A ring of 12 squares around 1/2 of a flux quantum

A · · · ·
B C D · ·
E ○ F G H
I J K L ·

A flux f = 1/2 threads the hole ○, and the lettered unit squares are field-free, with Neumann walls. Bound the lowest eigenvalue λ₁ of the continuum magnetic Laplacian.

Bounds, including those on the difference between two levels, are rounded outwards (lower ones down, upper ones up). Gaps and that difference come from the printed bounds.

For an upper bound, let ψ have constant modulus, and let its phase change only across the strips from the hole to the outside: C, E and J of length 1; FGH of length 3. They add like resistors, to Σ1/length = 10/3, so λ₁ ≤ π²/(12×10/3) ≤ 0.247.

From below, split ψ into its means on the squares and a remainder, which costs at least π². That gives 1/λ₁ ≤ 1/a + 1/π², where a is the lowest level of the squares' graph Laplacian, with the phase π on IJ. Less 0.0796, that matrix has these Gaussian pivots:

square | neighbours | diagonal | pivot
A | B | 0.9204 | 0.920
B | A C E | 2.9204 | 1.834
C | B D | 1.9204 | 1.375
D | C F | 1.9204 | 1.193
E | B I | 1.9204 | 1.027
F | D G K | 2.9204 | 1.975
G | F H L | 2.9204 | 2.414
H | G | 0.9204 | 0.506
I | E J | 1.9204 | 0.874
J | I K | 1.9204 | 0.776
K | F J L | 2.9204 | 1.455
L | G K | 1.9204 | 0.00021

All 12 are positive, so a > 0.0796 and λ₁ ≥ 0.0789. On Crouzeix–Raviart triangles of diameter h:

h | edges | Liu's bound | linear Ritz | gap/Ritz | time
1 | 83 | 0.090 | 0.117 | 23% | 9 ms
1/2 | 310 | 0.096 | 0.107 | 10% | 20 ms
1/4 | 1196 | 0.0991 | 0.1034 | 4.2% | 30 ms
1/8 | 4696 | 0.1003 | 0.1021 | 1.8% | 0.1 s

Given Liu's bound on a higher level, Lehmann–Goerisch with quartic elements encloses two.

f | graph bound | given | λ₁ | λ₂ | strips' bound
1/12 | 0.00292 | λ₃ ≥ 0.667 | 0.003818 to 0.003819 | 0.3113 to 0.3114 | π²/1440 ≤ 0.00686
1/6 | 0.0115 | λ₃ ≥ 0.67 | 0.01512 to 0.01513 | 0.2894 to 0.2895 | π²/360 ≤ 0.0275
1/4 | 0.0257 | λ₃ ≥ 0.675 | 0.03342 to 0.03343 | 0.2576 to 0.2577 | π²/160 ≤ 0.0617
1/3 | 0.0443 | λ₃ ≥ 0.678 | 0.05761 to 0.05762 | 0.2207 to 0.2208 | π²/90 ≤ 0.110
5/12 | 0.0655 | λ₃ ≥ 0.68 | 0.08468 to 0.08470 | 0.1848 to 0.1849 | 5π²/288 ≤ 0.172
1/2 | 0.0789 | λ₃ ≥ 0.681 | 0.1011 to 0.1012 | 0.1652 to 0.1653 | π²/40 ≤ 0.247

At f = 1/2 they avoid crossing by 0.0640 to 0.0642, and the lower quartic state has these probabilities, in percent and uncertified:

 2.5    ·    ·    ·    ·
 1.7  4.9  9.5    ·    ·
 0.2    ○ 11.9 16.1 19.4
 1.5  5.4 11.4 15.5    ·